Ground state of a quantum graph with one independent loop and six Dirichlet ends

The wires are AB, AC, BD, DE, EF, EG, FH, FI, GK, HJ, JK, JL, JM, AO, BO, DO, GO, HO, KO of length 1. On each, the Hamiltonian is −d²/dx². At an end marked O, ψ = 0. At the vertices A to M, ψ is continuous and its outgoing slopes add up to zero. Bound the lowest level λ₁.

Bounds are rounded outwards (lower ones down, upper ones up), and the tabulated energies are rounded up. Gaps come from the printed bounds.

The total length is 19, and cutting AC, FI, JL or JM would isolate a part from O, so rearrangement onto an interval with one free end gives λ₁ ≥ π²/1444 ≥ 0.00683.

The torsion function w solves −w″ = 1. Its vertex values, named after the vertices, obey Σ(own − neighbour's)/ℓ = Σℓ/2, summed over a vertex's wires, of lengths ℓ:

6A − 2B − 2C = 3
−2A + 6B − 2D = 3
−2A + 2C = 1
−2B + 6D − 2E = 3
−2D + 6E − 2F − 2G = 3
−2E + 6F − 2H − 2I = 3
−2E + 6G − 2K = 3
−2F + 6H − 2J = 3
−2F + 2I = 1
−H + 4J − K − L − M = 2
−2G − 2J + 6K = 3
−2J + 2L = 1
−2J + 2M = 1

So (A, B, C, D, E, F, G, H, I, J, K, L, M) = (656, 652, 821, 805, 1268, 1579, 925, 1230, 1744, 1616, 1012, 1781, 1781)/330.

wire | ℓ | w, with x from the first end | maximum | ∫w | ∫w²
AB | 1 | 328/165 + 161x/330 − x²/2 | 2.107 at x = 161/330 | 2.065 | 4.266
AC | 1 | 328/165 + x − x²/2 | 2.488 at C | 2.321 | 5.410
BD | 1 | 326/165 + 53x/55 − x²/2 | 2.440 at x = 53/55 | 2.291 | 5.268
DE | 1 | 161/66 + 314x/165 − x²/2 | 3.842 at E | 3.224 | 10.561
EF | 1 | 634/165 + 238x/165 − x²/2 | 4.785 at F | 4.397 | 19.409
EG | 1 | 634/165 − 89x/165 − x²/2 | 3.842 at E | 3.406 | 11.693
FH | 1 | 1579/330 − 92x/165 − x²/2 | 4.785 at F | 4.339 | 18.925
FI | 1 | 1579/330 + x − x²/2 | 5.285 at I | 5.118 | 26.218
GK | 1 | 185/66 + 42x/55 − x²/2 | 3.095 at x = 42/55 | 3.018 | 9.117
HJ | 1 | 41/11 + 551x/330 − x²/2 | 4.897 at J | 4.395 | 19.435
JK | 1 | 808/165 − 439x/330 − x²/2 | 4.897 at J | 4.065 | 16.806
JL | 1 | 808/165 + x − x²/2 | 5.397 at L | 5.230 | 27.378
JM | 1 | 808/165 + x − x²/2 | 5.397 at M | 5.230 | 27.378
AO | 1 | 328/165 − 491x/330 − x²/2 | 1.988 at A | 1.077 | 1.491
BO | 1 | 326/165 − 487x/330 − x²/2 | 1.976 at B | 1.071 | 1.474
DO | 1 | 161/66 − 64x/33 − x²/2 | 2.439 at D | 43/33 | 2.195
GO | 1 | 185/66 − 76x/33 − x²/2 | 2.803 at G | 49/33 | 2.861
HO | 1 | 41/11 − 71x/22 − x²/2 | 41/11 at H | 1.947 | 4.950
KO | 1 | 46/15 − 77x/30 − x²/2 | 46/15 at K | 1.617 | 3.399

For a positive function, the least value of −w″/w is a lower bound (Barta), so λ₁ ≥ 1/max w ≥ 0.1852. As a trial state, w gives λ₁ ≤ ∫w/∫w² ≈ 57.60/218.2, at most 0.2640.

Grounding one more vertex (ψ = 0 there) gives a lowest level of at most λ₂. The new torsion function peaks at 5.355 for A, 5.288 for B, 5.377 for C, 5.063 for D, 4.378 for E, 3.948 for F, 4.424 for G, 3.008 for H, 4.636 for I, 3.723 for J, 4.371 for K, 4.488 for L and 4.488 for M. With H grounded it has A = 123/65, B = 116/65, C = 311/130, D = 51/26, E = 13/5, F = 23/10, G = 53/26, I = 14/5, J = 163/65, K = 131/65, L = 391/130, M = 391/130 and peaks at L and at M, so Barta gives λ₂ ≥ 0.332.

With more digits, the energy of w is 57.6015/218.234 ≈ 0.263944, and its variance is 19/218.234 − 0.263944² ≈ 0.017396. Temple's bound is 0.263944 − 0.017396/(0.332 − 0.263944), so λ₁ ≥ 0.0083, no better than Barta's 0.1852. Each further step solves −v″ = w and replaces w by v. The table gives its energy and variance, and Temple's bound both with λ₂ ≥ 0.332 and with λ₂ ≥ 0.536, which an exact count of levels proves.

step | upper | variance | lower, with 0.332 | with 0.536 | smaller gap/upper | time so far
1 | 0.26395 | 0.017396 | 0.0083 | 0.2000 | 24% | <1 ms
2 | 0.24731 | 0.00109 | 0.2344 | 0.2435 | 1.5% | 3 ms
3 | 0.24488 | 0.000172 | 0.24290 | 0.24428 | 0.25% | 6 ms
4 | 0.24447 | 3.0×10⁻⁵ | 0.24412 | 0.24436 | 0.045% | 9 ms